A local average in the hard-core lattice gas on the dice lattice

The infinite dice lattice has sites A, B and C in each cell (x,y). The bonds are A–B, A–B(−1,0), A–B(0,−1), B–C, B–C(−1,0), B–C(0,−1) and their translates, where a bare letter means cell 0. Each site holds n = 0 or 1 particles. The Boltzmann weight has a factor (1 − nᵢnⱼ) for each bond and (1/2)^nᵢ for each site. Bound ⟨nᵢ⟩ on site B, averaged over the lattice's symmetries, in any periodic Gibbs state.

Bounds are rounded outwards (lower ones down, upper ones up), and the gaps between them come from the printed numbers.

Averaging over lattice symmetries keeps a state Gibbs. In a Gibbs state any finite set of free sites has Boltzmann probabilities given its boundary (the Dobrushin–Lanford–Ruelle equations), but the boundary's distribution is unknown. So any quantity's average lies between its least and greatest conditional mean, and terms that average to zero by symmetry may be added to it first. The tables give these conditional means, with one boundary state for each distinct row of means, and in each ⟨X⟩ is the wanted average. Boundary states that break an exclusion, or leave the free sites no allowed state, cannot occur and are left out.

Let site 0 = B be free, with the boundary 1 = A, 2 = A(1,0), 3 = A(0,1), 4 = C, 5 = C(−1,0), 6 = C(0,−1). Take X = n₀.
boundary | odds 0:1 | X
000000 | 2:1 | 1/3
000001 | 1:0 | 0
X is least at 000001, so ⟨X⟩ ≥ 0. X is greatest at 000000, so ⟨X⟩ ≤ 1/3.

Let sites 0 = B(−1,0) and 1 = A be free, with the boundary 2 = A(−1,0), 3 = A(−1,1), 4 = C(−1,0), 5 = C(−2,0), 6 = C(−1,−1), 7 = B, 8 = B(0,−1). Take X = n₀, Y = (n₇ + n₈)/2, V = n₁ and W = (n₂ + n₃)/2. By symmetry ⟨X⟩ = ⟨Y⟩ and ⟨V⟩ = ⟨W⟩.
boundary | odds 00:01:10 | X | Y | V | W | X + (3/7)(X − Y) − (5/13)(V − W)
0000000 | 2:1:1 | 1/4 | 0 | 1/4 | 0 | 0.261
0000001 | 2:0:1 | 1/3 | 1/2 | 0 | 0 | 11/42
0000011 | 2:0:1 | 1/3 | 1 | 0 | 0 | 0.048
0000100 | 2:1:0 | 0 | 0 | 1/3 | 0 | −0.128
0000110 | 1:0:0 | 0 | 1/2 | 0 | 0 | −0.214
0001011 | 1:0:0 | 0 | 1 | 0 | 0 | −0.429
0100000 | 2:1:0 | 0 | 0 | 1/3 | 1/2 | 0.064
0100001 | 1:0:0 | 0 | 1/2 | 0 | 1/2 | −0.022
0100011 | 1:0:0 | 0 | 1 | 0 | 1/2 | −0.236
1100000 | 2:1:0 | 0 | 0 | 1/3 | 1 | 0.256
1100001 | 1:0:0 | 0 | 1/2 | 0 | 1 | 0.170
1100011 | 1:0:0 | 0 | 1 | 0 | 1 | −0.044
X is least at 0000100, 0000110 and seven other rows, so ⟨X⟩ ≥ 0. X + (3/7)(X − Y) − (5/13)(V − W) is greatest at 0000001, so ⟨X⟩ ≤ 11/42.

Using every such identity gives a linear program for the boundary states' probabilities. Each row below adds one set of free sites, which replaces any that it contains. Gaps are relative to |⟨nᵢ⟩|, which is 0.0610 at the last row's midpoint.
region added | unknowns | ⟨nᵢ⟩ ≥ | ⟨nᵢ⟩ ≤ | gap | time
each single site | 17 | 0.000 | 0.334 | 548% | 0.01 s
B(−1,0), A | 42 | 0.046 | 0.082 | 59% | 0.02 s
C(−1,−1), B(−1,0), A | 42 | 0.049 | 0.082 | 54% | 0.02 s
C(−2,0), B(−1,0), A | 69 | 0.058 | 0.082 | 39% | 0.04 s
B(0,−1), C(0,−1), A(1,−1), A | 69 | 0.058 | 0.082 | 39% | 0.04 s
C(−1,−1), B(0,−1), C(0,−1), A(1,−1), A | 42 | 0.058 | 0.082 | 39% | 0.03 s
C(0,−1), C(−1,0), A, B, A(1,0), A(0,1) | 46 | 0.058 | 0.082 | 39% | 0.05 s
C(0,−1), C(−1,0), A, B, C, A(1,0), A(0,1) | 13 | 0.058 | 0.082 | 39% | 0.01 s
C(0,−1), B(−1,0), C(−1,0), A, B, C, A(1,0), A(0,1) | 156 | 0.0590 | 0.0623 | 5.4% | 0.3 s
B(0,−1), C(0,−1), A(1,−1), C(−1,0), A, B, C, A(1,0), A(0,1) | 288 | 0.0596 | 0.0623 | 4.4% | 2 s

In row 8, the range is [0.042, 0.334] from one region and its own symmetries alone, [0.056, 0.101] with identities between single sites and [0.058, 0.082] with those between pairs. The largest shifts, in total variation, that each neighbour alone can cause in a site's distribution sum to as much as 6×1/3 = 2.00, so Dobrushin's criterion does not apply. With the weight (1/2)^(nᵢ) changed to w^(nᵢ), row 8 gives [0.073, 0.078] at w = 1/5, [0.072, 0.085] at w = 1/3, [0.042, 0.074] at w = 2/3 and [0.032, 0.067] at w = 4/5.